Cutting a 12-site piece of the triangular lattice into fragments: lower bounds in the attractive Hubbard model

The sites, with one orbital each, lie on a triangular grid:

     1
   2   3   4       5
 6       7   8   9  10
          11  12

The 18 nearest-neighbour bonds are 1–2–3–4, 7–8–9–10, 11–12, 1–3, 2–6, 3–7, 4–7, 4–8, 5–9, 5–10, 7–11, 8–11, 8–12 and 9–12. The Hamiltonian is H = −t Σ hᵢⱼ + U Σ nᵢ↑nᵢ↓, where hᵢⱼ = Σσ (c†ᵢσ cⱼσ + h.c.) hops along a bond. Here t = 1 and U = −4, so energies are in units of t.

We bound E₀, the lowest energy of this finite lattice model with eight electrons, using interacting pieces of at most six sites.

Bounds are rounded outwards (lower ones down, upper ones up, after a tiny safety margin that can shift even round values). Gaps and percentages come from the printed numbers.

From above, the best determinant found gives −23.423 and a Lanczos vector of spin 0 over 245,025 determinants gives E₀ ≤ −25.241, with a hopping energy of −14.9. For a lower bound, put xᵢ = nᵢ − 1 and qᵢ = xᵢ²/2. Since Σxᵢ = −4, the on-site terms equal −4Σqᵢ + 8, and any multiple μ(Σxᵢ + 4) can be subtracted. If H is cut into pieces, E₀ is at least the sum of their lowest eigenvalues, each taken over all electron numbers N and spins S (Anderson's bound).

Start with the bonds. Each term is shared equally among those of the 18 pieces that contain it. Here μ = −1.8, which leaves a constant of 15.2. Like pieces share a row.

piece | how many | N, S | energy ≥
−h₁₂ − 2q₁ − (4/3)q₂ + 0.9x₁ + 0.6x₂ | 1 | 0, 0 | −3.167
−h₁₃ − 2q₁ − q₃ + 0.9x₁ + 0.45x₃ | 3 | 2, 0 | −2.980
−h₂₃ − (4/3)q₂ − q₃ + 0.6x₂ + 0.45x₃ | 5 | 2, 0 | −2.677
−h₂₆ − (4/3)q₂ − 4q₆ + 0.6x₂ + 1.8x₆ | 1 | 0, 0 | −5.067
−h₃₇ − (q₃ + q₇) + 0.45(x₃ + x₇) | 1 | 2, 0 | −2.562
−h₄₈ − (4/3)q₄ − 0.8q₈ + 0.6x₄ + 0.36x₈ | 3 | 2, 0 | −2.627
−h₅,₁₀ − 2(q₅ + q₁₀) + 0.9(x₅ + x₁₀) | 1 | 0, 0 | −3.801
−h₇₈ − q₇ − 0.8q₈ + 0.45x₇ + 0.36x₈ | 2 | 2, 0 | −2.504
−h₁₁,₁₂ − (4/3)(q₁₁ + q₁₂) + 0.6(x₁₁ + x₁₂) | 1 | 2, 0 | −2.775

So E₀ ≥ 15.2 − 3.167 − 3×2.980 − 5×2.677 − 5.067 − 2.562 − 3×2.627 − 3.801 − 2×2.504 − 2.775 = −37.386. The pieces' ground states disagree: ⟨q₂⟩ is 0.322 in {2, 3} but 0.500 in {2, 6} (the symmetry-averaged trial state has 0.369). Moving a little of a term to the piece where it contributes the higher energy raises the sum.

The next table tunes the shares, then adds a free-electron piece that spans the whole graph (its minimum is −Σ|one-electron levels|), and then lets overlapping pieces trade terms Sᵢ·Sⱼ, xᵢxⱼ and longer hops that cancel in the sum. Each entry has its own tuned μ. A piece that lies inside a larger one is dropped.

pieces | how many | sites in each | equal | tuned | free piece | trades | gap/hopping energy | seconds
bonds | 18 | 2 | −37.30 | −35.76 | −30.00 | −30.00 | 32% | 2.2
stars (a site and its neighbours) | 5 | 4–6 | −27.10 | −25.89 | −25.89 | −25.79 | 3.7% | 9.1
connected triples | 29 | 3 | −33.22 | −31.22 | −28.67 | −27.83 | 17% | 13
connected sets of four | 46 | 4 | −31.22 | −27.36 | −27.09 | −26.73 | 10% | 52

For the stars, the three steps remove 65%, 0% and 5% of the equal shares' gap.

Here is a whole certificate on the stars, with the shares from the column “tuned” rounded. Here μ = −0.18, which leaves a constant of 8.72. A piece's slack is its mean in the trial state less its bound.

piece | copies | N, S | energy ≥ | slack
−0.21h₁₂ − 0.73h₁₃ − 0.54h₂₃ − 0.64h₃₄ − 0.55h₃₇ − 0.09h₄₇ − 1.78q₁ − 0.37q₂ − 3.91q₃ − 0.94q₄ − 0.05q₇ + 0.11x₁ + 0.03x₂ + 0.23x₃ + 0.05(x₄ + x₇) | 1 | 4, 0 | −5.240 | 0.184
−0.79h₁₂ − 0.27h₁₃ − 0.46h₂₃ − h₂₆ − 2.22q₁ − 3.63q₂ + 0.24q₃ − 4q₆ + 0.07x₁ + 0.15x₂ − 0.09x₃ + 0.18x₆ | 1 | 2, 0 | −6.376 | 0.039
−0.36h₃₄ − 0.45h₃₇ − 0.71h₄₇ − 0.33h₄₈ − 0.29h₇₈ − 0.41h₇,₁₁ − 0.04h₈,₁₁ − 0.33q₃ − 2.87q₄ − 2.84q₇ + 0.04q₈ + 0.04(x₃ + x₁₁) + 0.05x₇ − 0.03x₈ | 1 | 4, 0 | −4.465 | 0.174
−0.2h₄₇ − 0.67h₄₈ − 0.71h₇₈ − 0.59(h₇,₁₁ + h₈₉) − 0.96h₈,₁₁ − 1.03h₈,₁₂ − 0.26h₉,₁₂ − h₁₁,₁₂ − 0.19q₄ − 1.11q₇ − 4.08q₈ + 0.2q₉ − 4q₁₁ − 3.86q₁₂ + 0.13x₄ + 0.08x₇ + 0.18x₈ + 0.05x₉ + 0.14x₁₁ + 0.07x₁₂ | 1 | 3, 1/2 | −9.822 | 0.185
−(h₅₉ + h₅,₁₀ + h₉,₁₀) − 0.41h₈₉ + 0.03h₈,₁₂ − 0.74h₉,₁₂ − 4(q₅ + q₁₀) + 0.04q₈ − 4.2q₉ − 0.14q₁₂ + 0.18(x₅ + x₁₀) + 0.03x₈ + 0.13x₉ + 0.11x₁₂ | 1 | 4, 0 | −8.713 | 0.072

So E₀ ≥ 8.72 − 5.240 − 6.376 − 4.465 − 9.822 − 8.713 = −25.896. The slacks add up to 0.654, which is this certificate's gap up to rounding, and 28% of that lies in the piece on {4, 7, 8, 9, 11, 12}. The best entry in the table of all the cuts gives −25.79 ≤ E₀ ≤ −25.241.